Tl¹⁹⁺ with a weaker or stronger exclusion principle

The thallium ion Tl¹⁹⁺ has 62 electrons and a fixed nucleus, with H = Σᵢ(−½∇ᵢ² − 81/rᵢ) + W (continuum, nonrelativistic, atomic units), where W sums 1/rᵢⱼ over 1891 pairs. Suppose that the electrons were fermions with g spin states: g = 2 is the real case, and g = 62 has the same lowest energy as bosons. Bound the lowest energy E(g) for g = 1, 2, 3, 5, 6 and 62.

Bounds on energies and on their ratios are rounded outwards (lower ones down, upper ones up). Gaps and percentages come from the printed numbers.

Without W, shell n holds gn² particles at −3280.5/n²:

g | shell populations | Σ 1/(2n²) | E(g) ≥
1 | 1, 4, 9, 16, 25, 7 | 187/72 | −17041
2 | 2, 8, 18, 32, 2 | 101/25 | −26507
3 | 3, 12, 27, 20 | 41/8 | −33626
5 | 5, 20, 37 | 127/18 | −46292
6 | 6, 24, 32 | 70/9 | −51030
62 | 62 | 31 | −203391

Smearing the 62 electrons to Gaussians of width s lowers their repulsion, and their difference from a screening charge (charges q shaped like exp(−r²/a²)) has a positive Coulomb energy. Dropping that square gives Onsager's inequality W ≥ Σᵢu(rᵢ) − D, with u(r) = maxₛ[Σq erf(r/√(a² + s²))/r − 1/(√(2π)s)] and D = ΣΣqq′/√(π(a² + a′²)). That leaves independent electrons, whose lowest levels we add up. This holds for every g, with g(2l + 1) places in each level of −½∇² − 81/r + u.

For g = 1, (q, a) = (2.6, 0.034), (9, 0.11), (20.3, 0.29), (29.7, 0.69) gives D ≤ 4014.70 and, per electron, the lower bounds 1s −3014.98, 2s −594.23, 2p³ −585.72, 3s −186.11, 3p³ −181.06, 3d⁵ −171.14, 4s −68.14, 4p³ −65.30, 4d⁵ −59.74, 4f⁷ −51.80, 5s −28.24, 5p³ −26.74, 5d⁵ −23.84, 5f⁷ −19.76, 5g⁹ −14.69, 6s −14.27, 6p³ −13.54, 6d³ −12.16, so E(1) ≥ −8466.26 − 4014.70 ≥ −12481. Hartree–Fock for 1s 2s 2p³ 3s 3p³ 3d⁵ 4s 4p³ 4d⁵ 4f⁷ 5s 5p³ 5d⁵ 5f⁷ 5g⁹ 6s 6p³ 6d³ gives E(1) ≤ −12329.

For g = 2, (q, a) = (1.8, 0.018), (6.5, 0.055), (16.5, 0.14), (36.6, 0.38) gives D ≤ 6407.74 (the unrounded sum of self-energies near 71.8, 306, 776, 1406 and cross terms near 228, 237, 195, 805, 699, 1683) and, per electron, the lower bounds 1s² −2872.34, 2s² −501.00, 2p⁶ −484.59, 3s² −132.84, 3p⁶ −124.71, 3d¹⁰ −109.13, 4s² −42.39, 4p⁶ −38.73, 4d¹⁰ −31.86, 4f¹⁴ −22.45, 5s² −19.04, so E(2) ≥ −12747.60 − 6407.74 ≥ −19156. Hartree–Fock for [Kr] 4d¹⁰ 4f¹⁴ 5s² gives E(2) ≤ −18831.

For g = 3, (q, a) = (2.3, 0.016), (9.2, 0.051), (25.7, 0.15), (24.5, 0.41) gives D ≤ 8105.46 and, per electron, the lower bounds 1s³ −2764.66, 2s³ −441.92, 2p⁹ −418.51, 3s³ −108.52, 3p⁹ −98.46, 3d¹⁵ −79.60, 4s³ −36.05, 4p⁹ −32.27, 4d⁸ −25.59, so E(3) ≥ −16395.33 − 8105.46 ≥ −24501. Hartree–Fock for 1s³ 2s³ 2p⁹ 3s³ 3p⁹ 3d¹⁵ 4s³ 4p⁹ 4d⁸ gives E(3) ≤ −24035.

For g = 5, (q, a) = (3.7, 0.014), (16, 0.054), (27.1, 0.17), (15.2, 0.28) gives D ≤ 11545.41 and, per electron, the lower bounds 1s⁵ −2587.11, 2s⁵ −355.72, 2p¹⁵ −322.02, 3s⁵ −74.39, 3p¹⁵ −62.98, 3d¹⁷ −42.87, so E(5) ≥ −21589.89 − 11545.41 ≥ −33136. Hartree–Fock for 1s⁵ 2s⁵ 2p¹⁵ 3s⁵ 3p¹⁵ 3d¹⁷ gives E(5) ≤ −32403.

For g = 6, (q, a) = (3, 0.012), (4.6, 0.029), (19.4, 0.066), (34.5, 0.22) gives D ≤ 12520.67 and, per electron, the lower bounds 1s⁶ −2523.36, 2s⁶ −334.69, 2p¹⁸ −296.69, 3s⁶ −71.68, 3p¹⁸ −60.04, 3d⁸ −40.64, so E(6) ≥ −24324.64 − 12520.67 ≥ −36846. Hartree–Fock for 1s⁶ 2s⁶ 2p¹⁸ 3s⁶ 3p¹⁸ 3d⁸ gives E(6) ≤ −36008.

For g = 62, (q, a) = (2.2, 0.0059), (16.2, 0.012), (31.6, 0.023), (11.9, 0.043) gives D ≤ 70518.33 (the unrounded sum of self-energies near 327, 8725, 17320, 1314 and cross terms near 3007, 3304, 681, 22266, 4873, 8701) and, per electron, the lower bounds 1s⁶² −892.51, so E(62) ≥ −55335.62 − 70518.33 ≥ −125854. Hartree–Fock for 1s⁶² gives E(62) ≤ −120601. By hand, 62 copies of exp(−ζr) with ζ = 81 − 5 × 61/16 = 61.9375 give −62ζ²/2 ≤ −118923.

Each gap, split by evaluating the steps in the determinant, against its exchange and self-interaction energy X (uncertified):

g | gap | gap/upper bound's size | smearing loss | dropped square | the rest | X | gap/X
1 | 152 | 1.2% | 56 | 95 | 1 | 265 | 0.57
2 | 325 | 1.7% | 141 | 181 | 3 | 337 | 0.96
3 | 466 | 1.9% | 208 | 254 | 4 | 382 | 1.2
5 | 733 | 2.3% | 325 | 402 | 6 | 458 | 1.6
6 | 838 | 2.3% | 372 | 459 | 7 | 481 | 1.7
62 | 5253 | 4.4% | 2040 | 3168 | 45 | 1142 | 4.6

Thomas–Fermi theory would make E proportional to g^(2/3), which ratios of the bounds can test.

g | (g/2)^(2/3) | E(g)/E(2), certified | that scaling is
1 | 0.630 | 0.643 to 0.663 | too small
3 | 1.310 | 1.254 to 1.302 | too large
5 | 1.842 | 1.691 to 1.760 | too large
6 | 2.080 | 1.879 to 1.957 | too large
62 | 9.868 | 6.295 to 6.684 | too large

So the exclusion principle costs Tl¹⁹⁺ between 101445 and 107023 hartree.